A quantum dot of eleven unit cubes in three layers

Layer 1:
· · · ·
A · · ·
B C · ·

Layer 2:
· · D E
· F G ·
H I · ·

Layer 3:
· · · ·
· J · ·
· K · ·

Layers are stacked along z, with x to the right and y up the page. Bound the lowest eigenvalue λ of the continuum −∇² in the union of A to K, with ψ = 0 on its surface. How is the kinetic energy shared between the directions?

Bounds, including the ranges in percent, are rounded outwards (lower ones down, upper ones up). Gaps and those ranges come from the printed bounds.

Enlarging the dot lowers λ, so the enclosing 4×3×3 box gives λ ≥ π²(1/16 + 1/9 + 1/9) ≥ 2.810. The ball of the same volume 11, with a radius just under 1.3797, lies lower too (Faber–Krahn), so λ ≥ π²/1.3797² ≥ 5.184. Along a wall-to-wall chord of length ℓ, the kinetic energy is at least π²/ℓ² per unit probability. Summed over the axis-parallel chords through a point, 1/ℓ² is 1/9 + 1/4 + 1/4 = 11/18 in I; 1/4 + 1/4 + 1/4 = 3/4 in B and F; 1/9 + 1/4 + 1 = 49/36 in C and K; 1/4 + 1/4 + 1 = 3/2 in D, G, H and J; 1/4 + 1 + 1 = 9/4 in A and E. So λ ≥ 11π²/18 ≥ 6.031.

A plane section, which costs at least its own lowest level (certified separately), can replace two of the chords. Each cube then pays for its section and for the chord normal to it.

normal | sections and their lower bounds | a cheapest cube | λ ≥
x | CFIJK 4.69; ABH 9.58; DG 12.33; E 19.73 | C: 4.69 + π²/4 | 7.15
y | BCHIK 4.69; FGJ 9.58; DE 12.33; A 19.73 | B: 4.69 + π²/4 | 7.15
z | DEFGHI 7.87; ABC 9.58; JK 12.33 | I: 7.87 + π²/9 | 8.96

The inscribed 2×1×2 box BCHI gives λ ≤ 3π²/2 ≤ 14.81. A better trial state mixes the normalized ground states of four boxes, each extended by zero: u₁ on BCHI (2×1×2, level 14.81), u₂ on FIJK (1×2×2, level 14.81), u₃ on AB (1×2×1, level 22.21) and u₄ on FG (2×1×1, level 22.21). Where they overlap, (∫uᵢuⱼ, ∫∇uᵢ·∇uⱼ) is (0.114, 0.283) for u₁u₂; (0.216, 1.61) for u₁u₃ and u₂u₄. These are rounded to the safe side, and ψ = 10u₁ + 10u₂ + u₃ + u₄ has ∫ψ² ≥ 233.44 and ∫|∇ψ|² ≤ 3127.42, so λ ≤ 13.40.

Hersch's method gives each shared face its own number p, and adds p∫ψ² over that face to the energy on one side and −p∫ψ² on the other, which changes nothing in total. Each cube then separates into intervals with these Robin coefficients at their ends (∞ at walls), and λ is at least the lowest cube's level. The table gives each interval's two coefficients and its ground state, with rounded constants and coordinates measured within the cube, and adds up the exact levels, each rounded down.

cube | x ends: ground state | y | z | level ≥
A | (∞, ∞): sin(πx) | (−3, ∞): sinh(2.98(1−y)) | (∞, ∞): sin(πz) | 9.86 − 8.91 + 9.86 = 10.81
B | (∞, 0.3): sin(1.74x) | (∞, 3): sin(2.46y) | (∞, −0.3): sin(1.35z) | 3.03 + 6.03 + 1.82 = 10.88
C | (−0.3, ∞): sin(1.35(1−x)) | (∞, ∞): sin(πy) | (∞, −1.3): sinh(0.978z) | 1.82 + 9.86 − 0.96 = 10.72
D | (∞, 3): sin(2.46x) | (−2.3, ∞): sinh(2.25(1−y)) | (∞, ∞): sin(πz) | 6.03 − 5.06 + 9.86 = 10.83
E | (−3, ∞): sinh(2.98(1−x)) | (∞, ∞): sin(πy) | (∞, ∞): sin(πz) | −8.91 + 9.86 + 9.86 = 10.81
F | (∞, 2.2): sin(2.33x) | (−0.8, ∞): sin(0.759(1−y)) | (∞, 1.5): sin(2.17z) | 5.41 + 0.57 + 4.72 = 10.70
G | (−2.2, ∞): sinh(2.14(1−x)) | (∞, 2.3): sin(2.35y) | (∞, ∞): sin(πz) | −4.58 + 5.50 + 9.86 = 10.78
H | (∞, −1.6): sinh(1.43x) | (∞, ∞): sin(πy) | (0.3, ∞): sin(1.74(1−z)) | −2.04 + 9.86 + 3.03 = 10.85
I | (1.6, ∞): sin(2.20(1−x)) | (∞, 0.8): sin(1.96y) | (1.3, 1.4): cos(1.48z − 0.72) | 4.83 + 3.83 + 2.18 = 10.84
J | (∞, ∞): sin(πx) | (0.1, ∞): sin(1.63(1−y)) | (−1.5, ∞): sinh(1.29(1−z)) | 9.86 + 2.66 − 1.66 = 10.86
K | (∞, ∞): sin(πx) | (∞, −0.1): sin(1.50y) | (−1.4, ∞): sinh(1.14(1−z)) | 9.86 + 2.26 − 1.31 = 10.81

Hence λ ≥ 10.70, set by F, which beats the planes' 8.96. Subdividing tightens this. Each row below uses the optimal p on its grid for the lower bound, and Rayleigh–Ritz with piecewise triquadratic functions for the upper one. Graded parts grow as 1:3:5 from both ends.

parts per side | numbers p | functions | lower | upper | gap/upper | time
1 | 12 | 25 | 10.82 | 12.79 | 15% | 10 ms
2 equal | 180 | 411 | 11.49 | 12.55 | 8.4% | 40 ms
4 equal | 1776 | 4375 | 11.95 | 12.44 | 3.9% | 0.4 s
4 graded | 1776 | 4375 | 12.06 | 12.41 | 2.8% | 0.4 s
6 graded | 6372 | 16115 | 12.21 | 12.39 | 1.5% | 2.8 s

Let T be the ground state's kinetic energy along one axis. Multiplying that term by t is the same as dividing lengths along the axis by √t, and the new level is at most 12.39 + (t − 1)T.

axis | t | lower | upper | hence
x | 0.64 | 9.94 | 10.17 | T ≤ 6.81
x | 1.44 | 13.87 | 14.23 | T ≥ 3.36
y | 0.64 | 9.95 | 10.18 | T ≤ 6.78
y | 1.44 | 13.84 | 14.19 | T ≥ 3.29
z | 0.64 | 11.15 | 11.51 | T ≤ 3.45
z | 1.44 | 13.00 | 13.34 | T ≥ 1.38

With 12.21 ≤ λ ≤ 12.39, T is 27% to 56% of λ along x (the best trial state has 41.2%), 26% to 56% of λ along y (the best trial state has 40.5%) and 11% to 29% of λ along z (the best trial state has 18.3%).